The ground-state spin of Fe₈ as a triple cubane

All 8 sites are Fe³⁺ (s = 5/2). H = Σ J Sᵢ·Sⱼ over 16 bonds (model values, cm⁻¹):
J = 30 on 1–3, 1–4, 2–3, 2–4, 3–5, 3–6, 4–5, 4–6, 5–7, 5–8, 6–7, 6–8
J = 10 on 1–2, 3–4, 5–6, 7–8
Without diagonalizing, which total spin from 0 to 20 has the least energy E(S)? M is the total Sᶻ.

Bounds are rounded outwards (lower ones down, upper ones up). Differences and the percentage come from the printed bounds.

Lieb–Mattis fails on the loop 1–2–3–1, with its 3 antiferromagnetic bonds. A best collinear state turns 3, 4, 7, 8 down and frustrates 1–2, 3–4, 5–6, 7–8, for an energy −2500 + 2×250 = −2000 and |M| = 0.

S(A) sums the spins on the sites A, and a ⊗ b → c gives the sizes of two spins and of their sum. In a coupled state Sᵢ acts as gᵢS(A) (projection theorem), with g = 1 at first. Joining A to B adds the energy K times the product S(A)·S(B), where K = Σ J gᵢgⱼ over the bonds between them:
  Align S(1,2,5,6) to 10: g = 1/4, inner bonds 2×10×6.25 = 125.
  Align S(3,4,7,8) to 10: g = 1/4, inner bonds 2×10×6.25 = 125.
  S(1,2,5,6) with S(3,4,7,8), 10 ⊗ 10 → 0: product (0 − 110 − 110)/2 = −110, K = 12×30×(1/4)×(1/4) = 22.5, energy −2475.
So min E ≤ 2×125 − 2475 = −2225, with S = 0. A matrix-product state certifies E(0) ≤ −2239.2. Any sector with a lower bound above that is out.

Split H − 30M into solvable pieces, whose minima add up to a lower bound. M′ is a piece's own M:
  5 S(1,2,3,4)² − 20M′ is least at spin 1: 5×2 − 20×1 = −10; likewise S(5,6,7,8)²
  5 S(1,2)·S(3,4) − 10M′ is least at 5 ⊗ 5 → 1: 5×(−29) − 10×1 = −155; likewise S(5,6)·S(7,8)
  15 S(3,4)·S(1,2,5,6) is least at 5 ⊗ 10 → 5: 15×(−55) = −825; likewise S(5,6)·S(3,4,7,8)
Bonds in several pieces get their full J: 15 + 10 + 5 = 30 on 1–3; 2×15 = 30 on 3–5 (and bonds equivalent by symmetry). The pieces' fields total 20 + 10 = 30 on every site. Subtract the squares' s(s+1) terms, 350. The sum is −2×10 − 2×155 − 2×825 − 350 = −2330, so at M = S, E(S) ≥ −2330 + 30S. That reaches −2239.2 at S ≈ 3.03, and excludes S ≥ 4.

A moment bound minimizes ⟨H⟩ requiring only ⟨O†O⟩ ≥ 0 for spin polynomials O of a given degree (at degree 3, scalars and vectors on connected sites), and that S² acts as S(S+1) in the moments used. Optimality adds two facts about a sector's lowest state: ⟨[H, Sᵢ·Sⱼ×Sₖ]⟩ = 0, and ⟨[O, [H, O]]⟩ ≥ 0 for O = Σ c Sᵢ·Sⱼ. Certified bounds on E(S) (costs are for S = 0), with a dash where one wasn't run:
S | multiplets | degree 1 (6 moments, <0.1 s) ≥ | degree 2 (53, <0.1 s) ≥ | + optimality (53, <0.1 s) ≥ | + degree 3 (216, 0.8 s) ≥ | trial ≤
0 | 2666 | −2800.1 | −2239.9 | −2239.9 | −2239.3 | −2239.2
1 | 7700 | −2785.0 | −2225.9 | −2225.6 | −2224.7 | −2224.6
2 | 11,900 | −2754.6 | −2197.2 | – | – | –
3 | 14,875 | −2708.1 | −2152.7 | – | – | –
The spins not listed are already excluded.

Degree 1 removes none; degree 2 removes S = 1, 2 and 3. E(0) is enclosed to 0.1 cm⁻¹ (0.0045% of 2239.2). So the ground state has S = 0, as the collinear state suggests. The lowest level of another spin lies between −2224.7 + 2239.2 = 14.5 and −2224.6 + 2239.3 = 14.7 cm⁻¹ higher.

Uncertified, symmetrized ⟨Sᵢ·Sⱼ⟩ at S = 0 in the last relaxation (trial state in brackets), for one bond of each symmetry class: 6.25 (6.25) on 1–2, −7.08 (−7.08) on 1–3, 6.25 (6.25) on 3–4, −6.59 (−6.59) on 3–5.